A Delsarte–Yudin test of an extended cyclic code of length 22 and dimension 10 over GF(2) as a ground state of 1/(r² + 2) on S²¹

N = 1024 classical particles lie on the unit sphere in ℝ²², and r is the chord between two. The energy E sums 1/(r² + 2) over all 523776 pairs, and E₀ is its minimum. The candidate is the sequences of length 21 over GF(2) that obey the linear recurrence with characteristic polynomial z¹⁰ + z⁸ + z⁶ + z⁴ + z³ + 1, each followed by its sum, with each symbol replaced by ±1 and the whole vector normalized.

Bounds are rounded outwards (lower ones down, upper ones up). Unlike other decimals, differences from a bound (also as percentages) use its printed value.

Words that differ in w places have the inner product 1 − (1/11)w. The code is linear, and listing it gives each word's partners as 21 at w = 6, 210 at w = 8, 280 at w = 10, 280 at w = 12, 210 at w = 14, 21 at w = 16, 1 at w = 22.

With t = x·y = 1 − r²/2, a pair has f(t) = 1/(4 − 2t). The zonal polynomials of S²¹ are P₁ = t, P₂ = (22t² − 1)/21, P₃ = (8t³ − t)/7, P₄ = (208t⁴ − 48t² + 1)/161, P₅ = (728t⁵ − 260t³ + 15t)/483, P₆ = (1456t⁶ − 728t⁴ + 78t² − 1)/805, … Decimals are calculated from unrounded values, and then rounded.
t | partners n | f | P₂ | P₃ | P₄ | P₅
−1 | 1 | 1/6 | 1 | −1 | 1 | −1
−5/11 | 21 | 11/54 | 13/77 | −395/9317 | −559/2357201 | 0.0071917
−3/11 | 210 | 11/50 | 1/33 | 21/1331 | −2969/336743 | 651/3704173
−1/11 | 280 | 11/46 | −3/77 | 113/9317 | 9041/2357201 | −0.0024282
1/11 | 280 | 11/42 | −3/77 | −113/9317 | 9041/2357201 | 0.0024282
3/11 | 210 | 11/38 | 1/33 | −21/1331 | −2969/336743 | −651/3704173
5/11 | 21 | 11/34 | 13/77 | 395/9317 | −559/2357201 | −0.0071917
So E/N = ½ Σ n f = 129.258945. The candidate's structure factors S_k = 1 + Σ n P_k are S₁ = 0, S₂ = 0, S₃ = 0, S₄ = 13312/30613, S₅ = 0, S₆ = 2.2725, so it's a 3-design. Any configuration's S_k are sums of squares, and for h = Σ c_k P_k,
2E/N = 1024c₀ − h(1) + Σ n (f − h) + Σ_(k≥1) c_k S_k.
A bound needs h ≤ f and c₁, c₂, … ≥ 0.

In an ideal 5-design, the 1023 partners would have Σt = −1, Σt² = 501/11, Σt³ = −1, Σt⁴ = 53/11, Σt⁵ = −1. Gauss quadrature puts them at the roots of 856t³ + 264t² − 85t − 11, that is at −0.4629, −0.1064, 0.2609, with weights 67.04, 597.3, 358.66. Let h touch f nearby. The divided differences of f at −1/2, −1/2, −1/5, −1/5, 1/4, 1/4 are
order 0: 1/5, 1/5, 5/22, 5/22, 2/7, 2/7
order 1: 2/25, 1/11, 25/242, 10/77, 8/49
order 2: 2/55, 5/121, 50/847, 40/539
order 3: 2/121, 20/847, 200/5929
order 4: 8/847, 80/5929
order 5: 32/5929
Newton's products expand as
t + 1/2 = 1/2 + P₁
(t + 1/2)² = 13/44 + P₁ + (21/22) P₂
(t + 1/2)²(t + 1/5) = 23/220 + (23/40) P₁ + (63/55) P₂ + (7/8) P₃
(t + 1/2)²(t + 1/5)² = 207/4400 + (63/200) P₁ + (25137/28600) P₂ + (49/40) P₃ + (161/208) P₄
(t + 1/2)²(t + 1/5)²(t − 1/4) = 9/3520 + (27/650) P₁ + (25431/114400) P₂ + (61/100) P₃ + (3703/4160) P₄ + (69/104) P₅
So h = 0.252929974 + 0.129067167 P₁ + (5463/86515) P₂ + (17387/592900) P₃ + (667/55055) P₄ + (276/77077) P₅. The slack f − h = (32/5929)(t + 1/2)²(t + 1/5)²(t − 1/4)²/(2 − t) is nonnegative on [−1, 1). Hence E₀/N ≥ (1024c₀ − h(1))/2 ≈ (1024 × 0.252929974 − 145309/296450)/2, and
129.25506 ≤ E₀/N ≤ 129.25895.

These bounds differ by 0.00389, which is 3.3% of the 0.117 saved over random positions. Of the slack, 5.8% comes from t = −1, under 0.1% from t = −5/11, 0.5% from t = −3/11, 2.2% from t = −1/11, 7.6% from t = 1/11, 0.6% from t = 3/11, 15.4% from t = 5/11 and 67.9% from S₄.

Lower degrees give 127.8 (degree 1, contacts at −0.001), 128.78 (degree 2, contacts at −1, 0.044), 129.236 (degree 3, contacts at −0.222, 0.201) and 129.2509 (degree 4, contacts at −1, −0.183, 0.227).